Order of two Bloch levels at A in a tetragonal lattice with space group P4/nbm

A particle in the infinite continuum has H = −∇² + V, with

V = −C₁ + C₂
C₁ = cos z
C₂ = sin 2x cos y sin z − cos x sin 2y sin z

The coordinates are the phases bᵢ·r of the cell's reciprocal basis, so ∇² = ∂x² + ∂y² + 0.75∂z², with energies in units of ħ²b₁²/2m. Reciprocal vectors G = (h, j, l) have integer entries, and |G|² = h² + j² + 0.75l².

At Bloch vector k = (1/2, 1/2, 1/2), sector A is odd under (x, y, z) → (y, −x + π, z) and (−x + π, y, −z). Sector B is even under (x + π, y + π, −z), and odd under (−y, −x, z) and (y + π, x + π, z). Bound their lowest levels, E_A and E_B, and Δ = E_B − E_A.

Bounds are rounded outwards (lower ones down, upper ones up), and each term in a sum's upper bound is rounded up. Percentages, and bounds on Δ for this V, come from the printed numbers.

Term by term V ≥ −(1×1 + 1×2) = −3, and subdividing the cell proves V ≥ v = −1.84.

Sector A has symmetrized waves of kinetic energy 0.6875, 2.1875, 2.6875, …, of which eight are needed.

function | kinetic energy t | mean square
f₁ = sin(x/2 + y/2) cos(z/2) − cos(x/2 − y/2) cos(z/2) | 0.6875 | 1/2
f₂ = sin(x/2 + y/2) cos(3z/2) − cos(x/2 − y/2) cos(3z/2) | 2.1875 | 1/2
f₃ = [cos(3x/2 + y/2) − sin(3x/2 − y/2) − cos(x/2 + 3y/2) − sin(x/2 − 3y/2)] sin(z/2) | 2.6875 | 1
f₄ = [cos(3x/2 + y/2) − sin(3x/2 − y/2) − cos(x/2 + 3y/2) − sin(x/2 − 3y/2)] sin(3z/2) | 4.1875 | 1
f₅ = [sin(5x/2 + y/2) + cos(5x/2 − y/2) − sin(x/2 + 5y/2) − cos(x/2 − 5y/2)] sin(z/2) | 6.6875 | 1
f₆ = [sin(5x/2 + y/2) + cos(5x/2 − y/2) − sin(x/2 + 5y/2) − cos(x/2 − 5y/2)] sin(3z/2) | 8.1875 | 1
f₇ = [cos(5x/2 + 3y/2) + sin(5x/2 − 3y/2) − cos(3x/2 + 5y/2) + sin(3x/2 − 5y/2)] sin(z/2) | 8.6875 | 1
f₈ = [cos(5x/2 + 3y/2) + sin(5x/2 − 3y/2) − cos(3x/2 + 5y/2) + sin(3x/2 − 5y/2)] sin(3z/2) | 10.1875 | 1

C₁f₁ = (1/2) f₁ + (1/2) f₂
C₂f₁ = (1/8) f₃ + (1/8) f₄ − (1/8) f₅ − (1/8) f₆ − (1/8) f₇ − (1/8) f₈
Vf₁ = −0.5 f₁ − 0.5 f₂ + 0.125 f₃ + 0.125 f₄ − 0.125 f₅ − 0.125 f₆ − 0.125 f₇ − 0.125 f₈

So f₁ has energy θ = 0.6875 − 0.5 = 0.1875, and squared couplings (after normalization) w₂ = 0.5² = 0.25, w₃ = 0.125²×2 = 0.03125, w₄ = 0.125²×2 = 0.03125, w₅ = 0.125²×2 = 0.03125, w₆ = 0.125²×2 = 0.03125, w₇ = 0.125²×2 = 0.03125 and w₈ = 0.125²×2 = 0.03125. W = V − v is nonnegative with mean 1.34 in f₁, so Cauchy–Schwarz gives W ≥ |Wf₁⟩⟨Wf₁|/⟨f₁, Wf₁⟩ (Aronszajn). This rank-one term lifts the lowest level of −∇² + v from −1.1525 to at least E, for any E between that and the next level, 0.3475, at which Σ w/(t + v − E) ≤ 1.34²/(E + 1.1525) − 1.34. At E = −0.2 the left side is 0.25/0.5475 + 0.03125/1.0475 + 0.03125/2.5475 + 0.03125/5.0475 + 0.03125/6.5475 + 0.03125/7.0475 + 0.03125/8.5475 ≤ 0.457 + 0.030 + 0.013 + 0.007 + 0.005 + 0.005 + 0.004 = 0.521 and the right is at least 0.545, so E_A ≥ −0.2. V averages 0 in f₂, so f₁ + u f₂ has energy (0.1875 − u + 2.1875 u²)/(1 + u²), and u = 0.24 gives E_A ≤ 0.07.

Sector B starts at t = 0.6875, 2.1875, 2.6875, …, of which eight are needed.

function | t | mean square
g₁ = sin(x/2 + y/2) sin(z/2) | 0.6875 | 1/4
g₂ = sin(x/2 + y/2) sin(3z/2) | 2.1875 | 1/4
g₃ = cos(3x/2 + y/2) cos(z/2) − cos(x/2 + 3y/2) cos(z/2) | 2.6875 | 1/2
g₄ = cos(3x/2 + y/2) cos(3z/2) − cos(x/2 + 3y/2) cos(3z/2) | 4.1875 | 1/2
g₅ = cos(5x/2 − y/2) cos(z/2) − cos(x/2 − 5y/2) cos(z/2) | 6.6875 | 1/2
g₆ = cos(5x/2 − y/2) cos(3z/2) − cos(x/2 − 5y/2) cos(3z/2) | 8.1875 | 1/2
g₇ = cos(5x/2 + 3y/2) cos(z/2) − cos(3x/2 + 5y/2) cos(z/2) | 8.6875 | 1/2
g₈ = cos(5x/2 + 3y/2) cos(3z/2) − cos(3x/2 + 5y/2) cos(3z/2) | 10.1875 | 1/2

C₁g₁ = −(1/2) g₁ + (1/2) g₂
C₂g₁ = (1/8) g₃ − (1/8) g₄ − (1/8) g₅ + (1/8) g₆ − (1/8) g₇ + (1/8) g₈
Vg₁ = 0.5 g₁ − 0.5 g₂ + 0.125 g₃ − 0.125 g₄ − 0.125 g₅ + 0.125 g₆ − 0.125 g₇ + 0.125 g₈

Here θ = 0.6875 + 0.5 = 1.1875, and w₂ = 0.5² = 0.25, w₃ = 0.125²×2 = 0.03125, w₄ = 0.125²×2 = 0.03125, w₅ = 0.125²×2 = 0.03125, w₆ = 0.125²×2 = 0.03125, w₇ = 0.125²×2 = 0.03125 and w₈ = 0.125²×2 = 0.03125. Now W has mean 2.34, and E = 0.19 lies between −1.1525 and 0.3475. The sum is 0.25/0.1575 + 0.03125/0.6575 + 0.03125/2.1575 + 0.03125/4.6575 + 0.03125/6.1575 + 0.03125/6.6575 + 0.03125/8.1575 ≤ 1.588 + 0.048 + 0.015 + 0.007 + 0.006 + 0.005 + 0.004 = 1.673, against 2.34²/1.3425 − 2.34 ≥ 1.738, so E_B ≥ 0.19. V averages 0 in g₂, so g₁ + u g₂ has energy (1.1875 − u + 2.1875 u²)/(1 + u²), and u = 0.41 gives E_B ≤ 0.99.

So far 0.12 ≤ Δ ≤ 1.19, which already puts A lower. Now let P project on a sector's n functions of least kinetic energy, listed above or not. Ritz's upper bound ignores the rest. Schur's lower bound keeps the couplings to them, but lowers V to −1.84 among them. Aronszajn's lowers W = V + 1.84 ≥ 0 to WP(PWP)⁻¹PW, and also bounds the second level, which Temple's inequality needs.

sector | n | Ritz (upper) | Schur | Aronszajn | Temple | (upper − best lower)/splitting | time
A | 1 | 0.19 | −0.28 | −0.20 | −0.64 | 45% | 4 ms
A | 4 | 0.064 | 0.027 | 0.030 | −0.026 | 4.0% | 4 ms
A | 9 | 0.053 | 0.036 | 0.037 | −0.002 | 1.9% | 5 ms
A | 21 | 0.04007 | 0.03945 | 0.03947 | 0.03662 | 0.070% | 5 ms
A | 48 | 0.039564 | 0.039541 | 0.039541 | 0.039339 | 0.0027% | 10 ms
A | 106 | 0.03954306 | 0.03954297 | 0.03954297 | 0.03954164 | 1.0×10⁻⁵% | 26 ms
B | 1 | 1.19 | 0.10 | 0.19 | no bound | 116% | 4 ms
B | 4 | 0.937 | 0.879 | 0.884 | 0.658 | 6.2% | 4 ms
B | 9 | 0.926 | 0.890 | 0.891 | 0.749 | 4.1% | 4 ms
B | 21 | 0.9010 | 0.8988 | 0.8989 | 0.8815 | 0.24% | 6 ms
B | 48 | 0.899223 | 0.899179 | 0.899179 | 0.898444 | 0.0051% | 10 ms
B | 106 | 0.89918317 | 0.89918282 | 0.89918282 | 0.89917311 | 4.1×10⁻⁵% | 28 ms

Hence 0.85963976 ≤ Δ ≤ 0.85964020, and A is lower. Among all the levels at this k (uncertified), E_A is shared by bands 3 and 4 and E_B is shared by bands 7 and 8.

First-order perturbation theory gives Δ = 1. Second order gives 0.1875 − 0.25/1.5 − 0.03125/2 − 0.03125/3.5 − 0.03125/6 − 0.03125/7.5 − 0.03125/8 − 0.03125/9.5 ≈ −0.0203 for A, which is provably too low, by about 7.0% of |Δ|. For B it gives 1.1875 − 0.25/1.5 − 0.03125/2 − 0.03125/3.5 − 0.03125/6 − 0.03125/7.5 − 0.03125/8 − 0.03125/9.5 ≈ 0.9797, which is provably too high, by about 9.4% of |Δ|.

With λV in place of V, second order predicts Δ ≈ λ.

λ | predicted | certified Δ
−1 | −1.00 | [−0.860, −0.859]
0.25 | 0.250 | [0.247, 0.248]
0.5 | 0.500 | [0.481, 0.482]
1 | 1.00 | [0.859, 0.860]
2 | 2.00 | [1.18, 1.19]
4 | 4.00 | [1.04, 1.05]